Classical spins with Kitaev and single-ion terms on the fcc lattice, with J₁, K₁ and A

The infinite fcc lattice consists of the integer points (x, y, z) with x + y + z even, with metric R² = x² + y² + z². Each site has a classical unit vector S in three dimensions, and each pair of class 1 has the energy J₁ S·S′ + K₁ S_γS′_γ. For the separation (x, y, z) from S to S′, n is the shortest integer vector along it, and γ is the axis on which n vanishes. Each site adds A S_z².

class | R² | example | pairs per site
1 | 2 | (0,0,0) to (1,1,0) | 6

Bound the ground-state energy per site, E₀, for (J₁, K₁, A) = (3, −6, −2), (3, 1, 2), (2, 2, −1) and (4, 3, 2).

Lower bounds given as decimals are rounded down. Gaps come from the printed bounds.

The Luttinger–Tisza method relaxes |S| = 1 on every site to ⟨|S|²⟩ = 1 on average. The energy is then a quadratic form in Fourier modes, so E₀ ≥ min λ(k), where λ is the lowest eigenvalue of Λ = ½ Σ M e^(ik·r), summed over the separations r, with M the matrix of a bond S·MS′ (and twice the single-ion matrix at r = 0). Here k·r = ux + vy + wz. The nonzero upper entries are
Λ(x,x) = 2J₁(cos u cos v + cos u cos w + cos v cos w) + 2K₁ cos v cos w
Λ(y,y) = 2J₁(cos u cos v + cos u cos w + cos v cos w) + 2K₁ cos u cos w
Λ(z,z) = 2J₁(cos u cos v + cos u cos w + cos v cos w) + 2K₁ cos u cos v + A

Symmetric points of the zone, with some exact eigenvalues, are:
k₁ = (0°, 0°, 0°): 6J₁ + 2K₁ (×2), 6J₁ + 2K₁ + A
k₂ = (180°, 0°, 0°): −2J₁ − 2K₁, A − 2J₁ − 2K₁, 2K₁ − 2J₁
k₃ = (0°, 0°, 180°): −2J₁ − 2K₁ (×2), 2K₁ + A − 2J₁
k₄ = (180°, 0°, 90°): A − 2J₁ − 2K₁, −2J₁ (×2)
k₅ = (90°, 90°, 90°): 0 (×2), A

For (3, −6, −2), the largest singular value of M is 3 in class 1, and the single-ion term is at least −2, so term by term E₀ ≥ −6·3 − 2 = −20.
In floating point, λ = 4, −18, −20, −6, −2 at the symmetric points. The least found is −20, at k₃.
Collinear spins with periods (2,0,0), (0,2,0), (0,0,2), pointing along [0,0,−1] at (0,0,0), (1,1,0); [0,0,1] at (1,0,1), (0,1,1), have energies per site, coupling by coupling, of (−6, −12, −2) and E = −20. So E₀ = −20.

For (3, 1, 2), the largest singular value of M is 4 in class 1, and the single-ion term is at least 0, so term by term E₀ ≥ −6·4 = −24.
Here λ = 20, −8, −8, −6, 0 at the symmetric points. The least found is −8, at k₂ and k₃. A grid of N steps along each reciprocal period misses at most B(2π/N)²/8, where B sums bounds on Λ's second derivatives in those phases. With B = 30, the grids N = 8, 64, 2048 (refined only where needed, in interval arithmetic) each have the least λ = −8, and so prove E₀ ≥ −10.4, −8.037, −8.0001, in 8 s.
Collinear spins with periods (1,0,1), (1,0,−1), (0,2,0), pointing along [−1,0,0] at (0,0,0); [1,0,0] at (1,1,0), have energies (−6, −2, 0) and E = −8. So −8.0001 ≤ E₀ ≤ −8. Relative to the size of the upper bound, the gaps were 200% (terms) and 0.0013% (Luttinger–Tisza, all from the grid and rounding).

For (2, 2, −1), the largest singular value of M is 4 in class 1, and the single-ion term is at least −1, so term by term E₀ ≥ −6·4 − 1 = −25.
Here λ = 15, −9, −8, −9, −1 at the symmetric points. The least found is −9, at k₂ and k₄. With B = 24, the grids N = 8, 64, 4096 each have the least λ = −9, and so prove E₀ ≥ −10.9, −9.029, −9.0001, in 8 s.
Collinear spins with periods (1,0,1), (1,0,−1), (0,2,0), pointing along [0,0,−1] at (0,0,0); [0,0,1] at (1,1,0), have energies (−4, −4, −1) and E = −9. So −9.0001 ≤ E₀ ≤ −9. The gaps were 178% (terms) and 0.0011% (Luttinger–Tisza, all from the grid and rounding).

For (4, 3, 2), the largest singular value of M is 7 in class 1, and the single-ion term is at least 0, so term by term E₀ ≥ −6·7 = −42.
Here λ = 30, −14, −14, −12, 0 at the symmetric points. The least found is −14, at k₂ and k₃. With B = 45, the grids N = 8, 64, 2048 each have the least λ = −14, and so prove E₀ ≥ −17.5, −14.055, −14.0001, in 9 s.
Collinear spins with periods (1,0,1), (1,0,−1), (0,2,0), pointing along [−1,0,0] at (0,0,0); [1,0,0] at (1,1,0), have energies (−8, −6, 0) and E = −14. So −14.0001 ≤ E₀ ≤ −14. The gaps were 200% (terms) and 0.00071% (Luttinger–Tisza, all from the grid and rounding).